Ground-state phase diagram of the Ising model on the hexagonal lattice of chains

The infinite hexagonal lattice of chains consists of the integer points (x, y, z), with metric R² = 3x² + 3xy + 3y² + 2z². Each site has a spin σ = ±1, and H = Σ J σᵢσⱼ, counting each pair once, with couplings labelled by symmetry class.

class | R² | example | pairs per site
1 | 2 | (0,0,0) to (0,0,1) | 1
2 | 3 | (0,0,0) to (1,0,0) | 3
3 | 5 | (0,0,0) to (1,0,1) | 6
6′ | 11 | (0,0,0) to (1,1,1), Δz = ±1 | 6

Bound the ground-state energy per site, E₀, for all real J₁, J₂, J₃ and J₆′.

With spatial averages C = ⟨σᵢσⱼ⟩, the energy per site is E = J₁C₁ + 3J₂C₂ + 6J₃C₃ + 6J₆′C₆′. An inequality that holds in every state of a small cluster can be averaged over all the cluster's symmetry images. That makes it a linear constraint on these moments in any configuration, periodic or not. Below, a, b, c, … are the values on a cluster's sites, in order, and brackets give the classes of their pairs.

On the right triangle a (0,0,0), b (1,0,0), c (0,0,1) [ac in class 1; ab in 2; bc in 3], ⟨(b+c−a)²⟩ = 3 − 2C₁ − 2C₂ + 2C₃ ≥ 1, as the sum is odd, so L₁ = 1 − C₁ − C₂ + C₃ ≥ 0.
On the triangle a (0,0,0), b (1,0,0), c (1,1,1) [ab in 2; bc in 3; ac in 6′], (a−b+c)² ≥ 1 gives L₂ = 1 − C₂ − C₃ + C₆′ ≥ 0.
On the sites of L₂, (b+c−a)² ≥ 1 gives L₃ = 1 − C₂ + C₃ − C₆′ ≥ 0.
On (0,0,0), (0,1,0), (1,0,1) [ab in 2; ac, bc in 3], (a+b−c)² ≥ 1 gives L₄ = 1 + C₂ − 2C₃ ≥ 0.
On the sites of L₄, (a+b+c)² ≥ 1 gives L₅ = 1 + C₂ + 2C₃ ≥ 0.
On (0,0,0), (1,0,0), (0,1,0) [all pairs in class 2], (a+b+c)² ≥ 1 gives L₆ = 1 + 3C₂ ≥ 0.
On the sites of L₁, (a−b+c)² ≥ 1 gives L₇ = 1 + C₁ − C₂ − C₃ ≥ 0.
On the tetrahedron a (0,0,1), b (0,0,0), c (2,−1,1), d (1,1,0) [ab in 1; bc, cd, da in 6′], one of a = b, b ≠ c, c ≠ d, d ≠ a must fail. Their failure rates obey (1 − C₁)/2 + 3(1 + C₆′)/2 ≥ 1, or L₈ = 2 − C₁ + 3C₆′ ≥ 0.
On the sites of L₈, one of a ≠ b, b = c, c = d, d = a must fail. Their failure rates obey (1 + C₁)/2 + 3(1 − C₆′)/2 ≥ 1, or L₉ = 2 + C₁ − 3C₆′ ≥ 0.
On a (0,0,0), b (1,0,0), c (0,1,0), d (0,0,1), e (1,0,1) [ad, be in 1; ab, ac, bc, de in 2; ae, bd, cd, ce in 3], ⟨(a+b+c−d−e)²⟩ = 5 − 4C₁ + 8C₂ − 8C₃ ≥ 1, so L₁₀ = 1 − C₁ + 2C₂ − 2C₃ ≥ 0.
On the sites of L₁₀, ⟨(a+b+c+d+e)²⟩ = 5 + 4C₁ + 8C₂ + 8C₃ ≥ 1, so L₁₁ = 1 + C₁ + 2C₂ + 2C₃ ≥ 0.
On a (0,0,0), b (1,0,0), c (0,1,0), d (1,0,1), e (1,1,1) [bd in 1; ab, ac, bc, de in 2; ad, be, cd, ce in 3; ae in 6′], ⟨(a+b+c−d−e)²⟩ = 5 − 2C₁ + 8C₂ − 8C₃ − 2C₆′ ≥ 1, so L₁₂ = 2 − C₁ + 4C₂ − 4C₃ − C₆′ ≥ 0.
On the sites of L₁₂, ⟨(a+b+c+d+e)²⟩ = 5 + 2C₁ + 8C₂ + 8C₃ + 2C₆′ ≥ 1, so L₁₃ = 2 + C₁ + 4C₂ + 4C₃ + C₆′ ≥ 0.
On a (0,0,0), b (1,0,0), c (2,0,0), d (0,1,0), e (1,−1,1), f (1,0,1), g (0,1,1), k (1,1,1), add these lines, whose means follow the arrows:
  −2dg → −2C₁
  ab + fk − (bc + ef) → 0, in class 2
  −(ae + af + ag + bg + bk + ck + df + dk) − 2(be + cf) → −12C₃
  2(ce + cg + de) → 6C₆′
Over 2⁸ states the least sum is −8, so L₁₄ = 4 − C₁ − 6C₃ + 3C₆′ ≥ 0.
On the sites of L₁₄, add:
  2dg → 2C₁
  ab + fk − (bc + ef) → 0, in class 2
  2(be + cf) + ae + af + ag + bg + bk + ck + df + dk → 12C₃
  −2(ce + cg + de) → −6C₆′
Over 2⁸ states the least sum is −8, so L₁₅ = 4 + C₁ + 6C₃ − 3C₆′ ≥ 0.

These enclose a polytope with 12 vertices. As E is linear, its least value at a vertex bounds E₀ from below.

vertex | k with Lₖ = 0 | C₁ | C₂ | C₃ | C₆′ | E
I | 1, 2, 3, 4, 7, 9, 10, 12, 14 | 1 | 1 | 1 | 1 | J₁ + 3J₂ + 6J₃ + 6J₆′
II | 1, 5, 6, 8, 10, 13 | 1 | −1/3 | −1/3 | −1/3 | J₁ − J₂ − 2J₃ − 2J₆′
III | 1, 2, 3, 5, 7, 8, 11, 13, 15 | −1 | 1 | −1 | −1 | 3J₂ − J₁ − 6J₃ − 6J₆′
IV | 4, 6, 7, 9, 11, 12 | −1 | −1/3 | 1/3 | 1/3 | 2J₃ + 2J₆′ − J₁ − J₂
V | 1, 3, 5, 6, 9, 10, 12, 15 | 1 | −1/3 | −1/3 | 1 | J₁ − J₂ − 2J₃ + 6J₆′
VI | 4, 6, 10, 12 | −1/3 | −1/3 | 1/3 | −1/3 | (6J₃ − J₁ − 3J₂ − 6J₆′)/3
VII | 1, 2, 8, 10, 14 | 1 | 1/3 | 1/3 | −1/3 | J₁ + J₂ + 2J₃ − 2J₆′
VIII | 3, 7, 9, 11, 15 | −1 | 1/3 | −1/3 | 1/3 | J₂ + 2J₆′ − J₁ − 2J₃
IX | 5, 6, 9, 11, 15 | 1/3 | −1/3 | −1/3 | 7/9 | (J₁ − 3J₂ − 6J₃ + 14J₆′)/3
X | 5, 6, 11, 13 | 1/3 | −1/3 | −1/3 | 1/3 | (J₁ − 3J₂ − 6J₃ + 6J₆′)/3
XI | 2, 4, 6, 7, 8, 11, 13, 14 | −1 | −1/3 | 1/3 | −1 | 2J₃ − J₁ − J₂ − 6J₆′
XII | 4, 6, 8, 10, 14 | −1/3 | −1/3 | 1/3 | −7/9 | (6J₃ − J₁ − 3J₂ − 14J₆′)/3

Periodic structures realize these:
I: σ = +1 everywhere.
II: σ = −1 only where y ≡ 0 mod 2 (2-site cell).
III: σ = −1 only where z ≡ 0 mod 2 (2-site cell).
IV: σ = −1 only where y + z ≡ 0 mod 2 (2-site cell).
V: σ = +1 only where x − y ≡ 0 mod 3 (3-site cell).
VI: σ = −1 only where x − y − z ≡ 0 mod 3 (3-site cell).
VII: σ = −1 only where y ≡ 0, 1 mod 4 (4-site cell).
VIII: σ = −1 only where y + 2z ≡ 0, 1 mod 4 (4-site cell).
IX: σ = −1 only where x − y + 3z ≡ 0, 1, 4 mod 6 (6-site cell).
X: σ = −1 only where 2x − 2y + 3z ≡ 0, 1, 3 mod 6 (6-site cell).
XI: σ = −1 only where 2x − 2y + 3z ≡ 0, 1, 2 mod 6 (6-site cell).
XII: σ = −1 only at (0,0,0), (2,0,0), (0,1,0), (0,0,1), (1,0,1), (0,2,1), with periods (0,0,2), (1,1,0), (3,−3,0) (12-site cell).

As all 12 are realized, the bound is always exact. A realized vertex is a ground state wherever no adjacent vertex (in brackets) is lower, for example:
X: J₁ ≥ 6J₆′ (II), 3J₂ ≥ J₁ + 3J₃ + 6J₆′ (III), J₆′ ≥ 0 (IX), 3J₃ ≥ J₁ + 6J₆′ (XI).
XI: J₁ + 2J₂ + 2J₃ + 6J₆′ ≥ 0 (I), J₁ + 2J₆′ ≥ 2J₃ (II), J₂ ≥ 2J₃ (III), J₆′ ≥ 0 (IV), J₁ + J₂ + 2J₆′ ≥ 0 (VII), J₁ + 6J₆′ ≥ 3J₃ (X), J₁ + 2J₆′ ≥ 0 (XII).
XII: J₁ + 3J₂ + 3J₃ + 8J₆′ ≥ 0 (I), J₁ + 2J₆′ ≥ 3J₃ (II), J₆′ ≥ 0 (VI), 2J₁ + 3J₂ + 4J₆′ ≥ 0 (VII), J₁ + 2J₆′ ≤ 0 (XI).

The last table starts from the box in which each moment has its own range, and admits the Lₖ by cluster size. It counts the region's vertices and those that a structure realizes. The searches whose results were kept took 2 s.

inequalities | vertices | realized | relative volume
none | 16 | 2 | 11.7
up to 3 sites | 12 | 4 | 1.78
up to 4 sites | 14 | 8 | 1.39
up to 5 sites | 14 | 12 | 1.003
up to 8 sites | 12 | 12 | 1.000